Consistent marginals for a spin-½ chain with XXX, XZ, ZX and ZZ terms

Each site n ∈ ℤ has a spin ½, with Pauli matrices Xₙ, Yₙ, Zₙ, and

H = Σₙ [−XₙXₙ₊₁Xₙ₊₂ + 0.75 (XₙZₙ₊₁ + ZₙXₙ₊₁) − ZₙZₙ₊₁].

Bound the ground-state energy per site, e, by requiring a cluster's density matrix to look translation invariant.

Gaps and percentages come from the printed, rounded numbers, unless stated otherwise.

On sites 1…4, sharing each term equally among its copies gives

K = −(1/2) (X₁X₂X₃ + X₂X₃X₄) + (1/4) (X₁Z₂ + X₂Z₃ + X₃Z₄ + Z₁X₂ + Z₂X₃ + Z₃X₄) − (1/3) (Z₁Z₂ + Z₂Z₃ + Z₃Z₄),

whose translates add up to H. The lowest of the 16 levels of K is −1.8398. So e ≥ −1.840 (bounds are verified and rounded outwards). Averaged over translations, the true state has the same reduced density matrix (marginal) on sites 1, 2, 3 and on 2, 3, 4, and minimizing ⟨K⟩ under that condition raises the bound to −1.727. To see what matters, each row below requires one more operator to have the same mean on all its copies in the cluster. Each was picked for its gain and simplicity, from up to 13 tried at that step.

operator | copies' means in the previous optimal density matrix | e ≥ | part of the full gain so far | lost if only this row is dropped (from unrounded values)
ZₙZₙ₊₁ | 0.52, 0.79, 0.52 | −1.814 | 23% | 55%
XₙZₙ₊₁ | −0.37, −0.29, −0.57 | −1.785 | 49% | 37%
ZₙXₙ₊₁ | −0.55, −0.30, −0.35 | −1.762 | 69% | 28%
YₙYₙ₊₁ | 0.02, 0.44, 0.02 | −1.734 | 94% | 5%
ZₙXₙ₊₁Xₙ₊₂ | −0.03, −0.14 | −1.732 | 96% | 2%
XₙXₙ₊₁ | 0.121, 0.175, 0.146 | −1.730 | 97% | 1%

The multipliers of these conditions add terms that cancel between translates. Rounded, they give the certificate

K′ = −0.5 X₁X₂X₃ − 0.5 X₂X₃X₄ + 0.34 X₁Z₂ + 0.4 X₂Z₃ + 0.01 X₃Z₄ + 0.05 Z₁X₂ + 0.41 Z₂X₃ + 0.29 Z₃X₄ − 0.55 Z₁Z₂ + 0.05 Z₂Z₃ − 0.5 Z₃Z₄ − 0.06 Y₁Y₂ + 0.12 Y₂Y₃ − 0.06 Y₃Y₄ + 0.03 Z₁X₂X₃ − 0.03 Z₂X₃X₄ − 0.04 X₁X₂ + 0.05 X₂X₃ − 0.01 X₃X₄.

The lowest of the 16 levels of K′ is −1.7316. So e ≥ −1.732. The last row's −1.730 uses the multipliers before rounding, and the full −1.727 uses all the conditions, in separate certificates.

Matrix-product states of bond dimension χ give e ≤ −1.651 (χ = 2), −1.6659 (χ = 4) and −1.6661 (χ = 8 to 32). The best product state found has −1.6045, so the correlation energy is about 0.0616. The table's three lower bounds impose no condition, equal means for the terms of H, and equal marginals. The gap from the third to −1.6661 is given relative to the correlation energy.

cluster | states | no condition | terms of H | marginals | gap | time
1, 2, 3 | 8 | −2.232 | −2.226 | −2.212 | 886% | 0.02 s
1…4 | 16 | −1.840 | −1.762 | −1.727 | 99% | 0.03 s
1…5 | 32 | −1.810 | −1.726 | −1.716 | 81% | 0.05 s
1…6 | 64 | −1.771 | −1.712 | −1.705 | 63% | 0.2 s
1…7 | 128 | −1.727 | −1.684 | −1.6720 | 9.6% | 4 s

Hence −1.6720 ≤ e ≤ −1.6661. The lower bound comes from the marginals on sites 1…7, by a separate certificate that is not printed. On sites 1…7, operators outside H close 67% of the gap left at −1.684.

uncertified mean | optimum on 4 spins | on 7 | trial state
XₙXₙ₊₁Xₙ₊₂ | 0.520 | 0.477 | 0.481
XₙZₙ₊₁ | −0.392 | −0.409 | −0.412
ZₙXₙ₊₁ | −0.392 | −0.409 | −0.412
ZₙZₙ₊₁ | 0.619 | 0.581 | 0.567
YₙYₙ₊₁ | 0.128 | −0.048 | −0.119
ZₙXₙ₊₁Xₙ₊₂ | −0.033 | −0.204 | −0.266
XₙXₙ₊₁ | 0.111 | 0.405 | 0.524

The optimum has entropy 1.17 bits on sites 1…4 but 1.43 on 1, 2, 3, a drop that no translation-invariant state can have. On 1…7 the drop is 0.21 bits.

With coefficient g on O = ZₙZₙ₊₁, equal marginals within sites 1…6 and freshly optimized trial states with χ ≤ 16 give:

g | e ≥ | e ≤ | product state | gap | ⟨O⟩ at the optimum | in the trial state
−0.25 | −1.37186 | −1.37122 | −1.36565 | 11% | 0.202 | 0.205
−0.5 | −1.4416 | −1.4386 | −1.4247 | 22% | 0.364 | 0.334
−1 | −1.705 | −1.6661 | −1.6045 | 63% | 0.640 | 0.567
−1.5 | −2.057 | −1.994 | −1.902 | 68% | 0.758 | 0.731
−2 | −2.455 | −2.386 | −2.294 | 75% | 0.829 | 0.827